Quantum free energy of scalar vibrations on the rutile net at T = 1/2

The infinite rutile net has sites A to F in each cell (r₁,r₂,r₃). The bonds are A–B(1,0,0), A–C(0,−1,0), A–D, A–D(0,0,−1), A–E, A–E(0,0,−1), B–F, B–F(0,0,−1), C–F, C–F(0,0,−1), D–F(1,−1,0), E–F and their translates, where a bare letter means cell 0. Each site has one displacement u, with mass 1. Bonds have energy ½κ(u − u′)², with κ = 1 on every bond. With ħ and Boltzmann's constant 1, bound W, the excess of the quantum over the classical free energy per mode.

Bounds are rounded outwards (lower ones down, upper ones up), and the gaps between them come from the printed numbers.

W is the mean of g = T ln(sinh y/y), y = √x, over the eigenvalues x = ω² of D, the matrix of force constants. As a sum of T ln(1 + x/ν²) over Matsubara frequencies ν, g(x) has derivatives of alternating sign. The absolute entries of D map the site weights (2, 1, 1, 1, 1, 2) to (18, 9, 9, 9, 9, 18), at most 9 times as much, so x ≤ 9.

Summing the squares in a row of Dᵏ gives the diagonal of D²ᵏ.
At A and F, D²: 6² + 6×1² = 42; D⁴: 42² + 6×9² + 2×2² + 8×1² = 2266; D⁶: 306² + 4×72² + 2×71² + 2×30² + 8×15² + 4×3² + 10×2² + 24×1² = 128154.
At B, C, D and E, D²: 3² + 3×1² = 12; D⁴: 12² + 3×9² + 2² + 13×1² = 404; D⁶: 2×72² + 71² + 63² + 24² + 13×12² + 2×3² + 5×2² + 12×1² = 21876.

For k = 0, 1, …, the moments mₖ = ⟨xᵏ⟩ begin 1, 4, 22, 144, 3074/3, 7584, 57302, 438624. The means of (9 − x)xᵏ begin 5, 14, 54, 814/3, 1638, 10954.

A Gauss, Radau or Lobatto rule replaces the spectrum by a few weighted nodes with the same moments up to order K, fixing none, one or both ends of x's range as nodes. The others are the roots of a polynomial that is orthogonal under the weight which vanishes at those ends. The rule integrates a Hermite interpolant of g, whose remainder has one sign, so rules with a node at 0 give lower bounds and the others upper bounds.
K = 1: Lobatto gives (5/9) g(0) + (4/9) g(9), so W ≥ 0.267.
   Gauss gives g(4), so W ≤ 0.298.
K = 2: Radau gives (3/11) g(0) + (8/11) g(11/2), so W ≥ 0.2874.
   Radau gives (25/31) g(14/5) + (6/31) g(9) ≈ 0.1732 + 0.1167, so W ≤ 0.2899.
K = 3: Lobatto gives (37/243) g(0) + (343/486) g(27/7) + (23/162) g(9) ≈ 0 + 0.20325 + 0.08559, so W ≥ 0.28884.
   Gauss, from the roots of 3x² − 28x + 46, gives 0.63131 g((14 − √58)/3) + 0.36869 g((14 + √58)/3) ≈ 0.10494 + 0.18417, so W ≤ 0.28911.
K = 4: Radau, from the roots of 69x² − 698x + 1355, gives (81/1355) g(0) + 0.625056 g(2.61965) + 0.315165 g(7.49629) ≈ 0 + 0.126197 + 0.162844, so W ≥ 0.289041.
   Radau, from the roots of 111x² − 901x + 1324, gives 0.562134 g(1.92690) + 0.3644297 g(6.190217) + (81/1103) g(9) ≈ 0.0850875 + 0.1597035 + 0.0442731, so W ≤ 0.289065.
K = 5: Lobatto, from the roots of 993x² − 9315x + 16684, gives 0.04417 g(0) + 0.601752 g(2.41051) + 0.313943 g(6.97016) + 0.040138 g(9) ≈ 0 + 0.112426 + 0.152425 + 0.024198, so W ≥ 0.289049.
   Gauss, from the roots of 243x³ − 3084x² + 10613x − 9596, gives 0.33486244 g(1.4346730) + 0.3875374 g(3.590450) + 0.2776002 g(7.666235) ≈ 0.0382779 + 0.1045771 + 0.1461972, so W ≤ 0.289053.

Gaps are relative to the last row's midpoint, W ≈ 0.289.
K | W ≥ | W ≤ | gap/W
6 | 0.28905054 | 0.28905095 | 0.00014%
7 | 0.289050777 | 0.289050829 | 1.8×10⁻⁵%
These rules and 16 exact moments took 0.2 s. The Wigner–Kirkwood series begins 1/3 − 11/180 + 8/315 − 1537/113400 ≈ 0.2841. Over a range of T, K = 7 gives:
T | W ≥ | W ≤
2 | 0.082402 | 0.082403
1 | 0.159729 | 0.159730
1/2 | 0.289050 | 0.289051
1/4 | 0.456897 | 0.456915
1/8 | 0.61745 | 0.61782

Doubling the mass of every D changes the moments to 1, 15/4, 163/8, 2115/16, 88849/96, …, and K = 7 then gives 0.271420694 ≤ W′ ≤ 0.271420748. The reduced isotopic partition-function ratio r per D has ln r = 6(W − W′)/T, so 0.2115603 ≤ ln r ≤ 0.2115617, where Bigeleisen and Mayer's first-order formula gives 0.250.